A wire network of four cells at flux 1/12 per square

1 1 · ·
1 1 2 2
3 4 4 ·

Equal digits mark the unit squares of one cell, and thin wires follow the cells' outlines. With f = 1/12 flux quanta per square, bound the lowest eigenvalue λ of (−i d/ds − a)², where a is the vector potential along a wire and junctions are Kirchhoff. In a superconductor, λ sets the Little–Parks shift of Tc.

Bounds are rounded outwards (lower ones down, upper ones up). Percentages come from the printed bounds.

From the picture's lower left corner, the junctions are at A(2, 2), B(0, 1), C(1, 1), D(2, 1), E(3, 1), F(1, 0). A ring of length P whose flux is δ from an integer costs at least (2πδ/P)². Share out each wire's kinetic energy among rings:

cells enclosed | wires | P | flux | level | share | share×level ≥
1, 4 | AB AD BC CF DE EF | 12 | 1/2 | π²/144 | 1/2 | 0.0342
1, 2, 3 | AB AE BF CD CF DE | 14 | 7/12 | 25π²/7056 | 1/2 | 0.0174
2, 3, 4 | AD AE BC BF CD EF | 12 | 5/12 | 25π²/5184 | 1/2 | 0.0237

No wire's shares may exceed 1 in all, and each wire collects share×level from every ring through it. The phase θ is for later.

wire | cells beside it | ℓ | θ = 2πf∫x dy | share used | cost per probability
AB | 1 | 5 | π/3 | 1 | 0.0342 + 0.0174 = 0.0516
AD | 1, 2 | 1 | −π/3 | 1 | 0.0342 + 0.0237 = 0.0579
AE | 2 | 4 | −2π/3 | 1 | 0.0174 + 0.0237 = 0.0411
BC | 1, 3 | 1 | 0 | 1 | 0.0342 + 0.0237 = 0.0579
BF | 3 | 2 | 0 | 1 | 0.0174 + 0.0237 = 0.0411
CD | 1, 4 | 1 | 0 | 1 | 0.0174 + 0.0237 = 0.0411
CF | 3, 4 | 1 | −π/6 | 1 | 0.0342 + 0.0174 = 0.0516
DE | 2, 4 | 1 | 0 | 1 | 0.0342 + 0.0174 = 0.0516
EF | 4 | 3 | −π/2 | 1 | 0.0342 + 0.0237 = 0.0579

The cheapest wire bounds the whole, so λ ≥ 0.0411, set by AE, BF and CD. From above, London's trial state has constant modulus. If its phase winds (0, 0, 0, 0) times around the cells, its loop currents 2πj obey Kirchhoff's equations, with lengths as resistances and winding − flux as the source:

8j₁ − j₂ − j₃ − j₄ = −1/3
−j₁ + 6j₂ − j₄ = −1/6
−j₁ + 4j₃ − j₄ = −1/12
−j₁ − j₂ − j₃ + 6j₄ = −1/6

Thus j ≈ (−0.06043, −0.04683, −0.04941, −0.05389), and Σj×(right side) ≈ 0.04105. Times 4π², over the total length 19, this gives λ ≤ 0.08530. The windings (1, 0, 0, 0) give the next-lowest value, 0.1218.

Solving on each wire gives an exact count. The levels below k² number Σ⌊kℓ/π⌋ plus the negative pivots of the Hermitian matrix with diagonal Σ cot kℓ and off-diagonals −Σexp(iθ)/sin kℓ.

Here every kℓ is below π, so only the pivots count.

k | pivots, A to F | count
0.2791 | 4.16, 5.02, 7.84, 5.70, 1.53, 0.0013 | 0
0.2792 | 4.15, 5.02, 7.84, 5.70, 1.53, −0.0017 | 1

The count gives 0.077896 ≤ λ ≤ 0.077953. The rings reach 53% of that upper bound, and London's exceeds it by 9.4%.

The three methods at this and other fields:

flux f | rings' bound, best shares | λ | London's bound | windings
1/16 | 0.0329 | 0.0465 to 0.0466 | 0.0480 | (0, 0, 0, 0)
1/12 | 0.0439 | 0.077896 to 0.077953 | 0.0853 | (0, 0, 0, 0)
1/8 | 0.0501 | 0.0973 to 0.0974 | 0.103 | (1, 0, 0, 0)
3/16 | 0.0408 | 0.111 to 0.112 | 0.155 | (1, 0, 0, 0)
1/4 | 0.0550 | 0.114 to 0.115 | 0.167 | (1, 0, 0, 1)
3/8 | 0.0614 | 0.130 to 0.131 | 0.181 | (2, 1, 0, 1)
1/2 | 0.0394 | 0.0581 to 0.0582 | 0.143 | (2, 1, 0, 1)